Two electrons in an oblate quantum dot

Two electrons in a trap with frequencies 1, 1 and 2 have the relative Hamiltonian H = p² + ¼[x² + y² + 4z²] + λ/r on ℝ³, in oscillator units, with λ = 14. E₁ ≤ E₂ ≤ … are its triplet levels that are even in z, with angular momentum 1 about that axis.

Bounds, including ρ, are rounded outwards (lower ones down, upper ones up). Gaps come from the printed numbers.

At λ = 0, the levels 2(i + ½) + (j + 1), with i even and j = 1, 3, …, begin with 3 at (0, 1), 5 at (0, 3), 7 at (0, 5), 7 at (2, 1), 9 at (0, 7), 9 at (2, 3), 11 at (0, 9), 11 at (2, 5), 11 at (4, 1) and 13 at (0, 11). The tangent 14/r ≥ 21/3.23 − 7r²/3.23³ takes 0.8309 off each squared trap frequency, leaving modes 1.7802 and 0.4112. So E₁ ≥ 8.214 from 6.5015 + 0.5 × 1.7802 + 2 × 0.4112 and E₂ ≥ 9.036 from 6.5015 + 0.5 × 1.7802 + 4 × 0.4112.

Trial functions are rᵏ Y(l, m = 1) exp(−0.35r²), with θ the angle from the z axis and |l| ≤ k ≤ D. H sends rᵏ to [l(l + 1) − k(k + 1)]rᵏ⁻² + λrᵏ⁻¹ + (1.4k + 2.1)rᵏ + (−0.24 + 0.75 cos²θ)rᵏ⁺², and between l = 1, 3 and 5, cos²θ has diagonal 1/5, 7/15, 19/39 and couplings √(8/175) and √(40/693).

Levels rise with λ, and if Eₙ₊₁ ≥ ρ, a state with mean η < ρ and variance σ² proves Eₙ ≥ η − σ²/(ρ − η). So start from E₁₀ ≥ 13, and raise λ while the Ritz value of E₉ (D = 28) stays under that.
λ | Ritz values just below η | η − σ²/(ρ − η) | from here on
4.75 | 10.66, 10.92, 12.49, 12.73 | 12.8864 − (2.6×10⁻⁸)/(13 − 12.8864) | E₉ ≥ 12.886
5 | 9.17, 10.74, 11.01, 12.57 | 12.8170 − (2.1×10⁻⁸)/(12.886 − 12.8170) | E₈ ≥ 12.816
5.5 | 9.15, 9.36, 10.91, 11.20 | 12.7251 − (2.1×10⁻⁹)/(12.816 − 12.7251) | E₇ ≥ 12.725
9.5 | 8.93, 10.58, 10.85, 12.23 | 12.6344 − (7.1×10⁻⁹)/(12.725 − 12.6344) | E₆ ≥ 12.634
10.5 | 7.56, 9.28, 10.92, 11.19 | 12.5488 − (6.4×10⁻¹⁰)/(12.634 − 12.5488) | E₅ ≥ 12.548
14 | 8.74, 10.46, 12.07 | 12.3463 − (6.2×10⁻¹⁰)/(12.548 − 12.3463) | E₄ ≥ 12.346

At λ = 14, take ρ = 12.346. On the lowest three Ritz vectors, each negative eigenvalue μ of H − ρ against (H − ρ)² gives one of Lehmann's lower bounds ρ + 1/μ, from E₃ down. E₁'s gap is relative to its Coulomb shift 5.74.
D | functions | E₃ | E₂ | E₁ | σ² for E₁ | gap | time
4 | 6 | [9.05, 13.29] | [0.01, 11.82] | ≤ 8.994 | 1.2 | – | 8 ms
6 | 12 | [9.75, 12.47] | [8.62, 10.80] | ≤ 8.783 | 0.28 | – | 9 ms
8 | 20 | [10.38, 12.20] | [8.73, 10.53] | [7.48, 8.75] | 0.043 | 22% | 10 ms
12 | 42 | [11.84, 12.08] | [10.4517, 10.4593] | [8.74388, 8.74401] | 0.00043 | 0.0023% | 20 ms
16 | 72 | [12.0683, 12.0717] | [10.458236, 10.458300] | [8.74397811, 8.74397880] | 2.5×10⁻⁶ | 1.2×10⁻⁵% | 40 ms
24 | 156 | [12.07162423, 12.07162441] | [10.458293411, 10.458293413] | [8.743978674, 8.743978675] | 3.2×10⁻¹¹ | 1.7×10⁻⁸% | 0.096 s
For E₁ alone, ρ = 9.036 would have served too. E₁'s trial state has weights 0.7766, 0.1905, 0.0294, 0.0032, 0.0003 in l = 1, 3, 5, 7, 9, and under 0.0001 in each other l.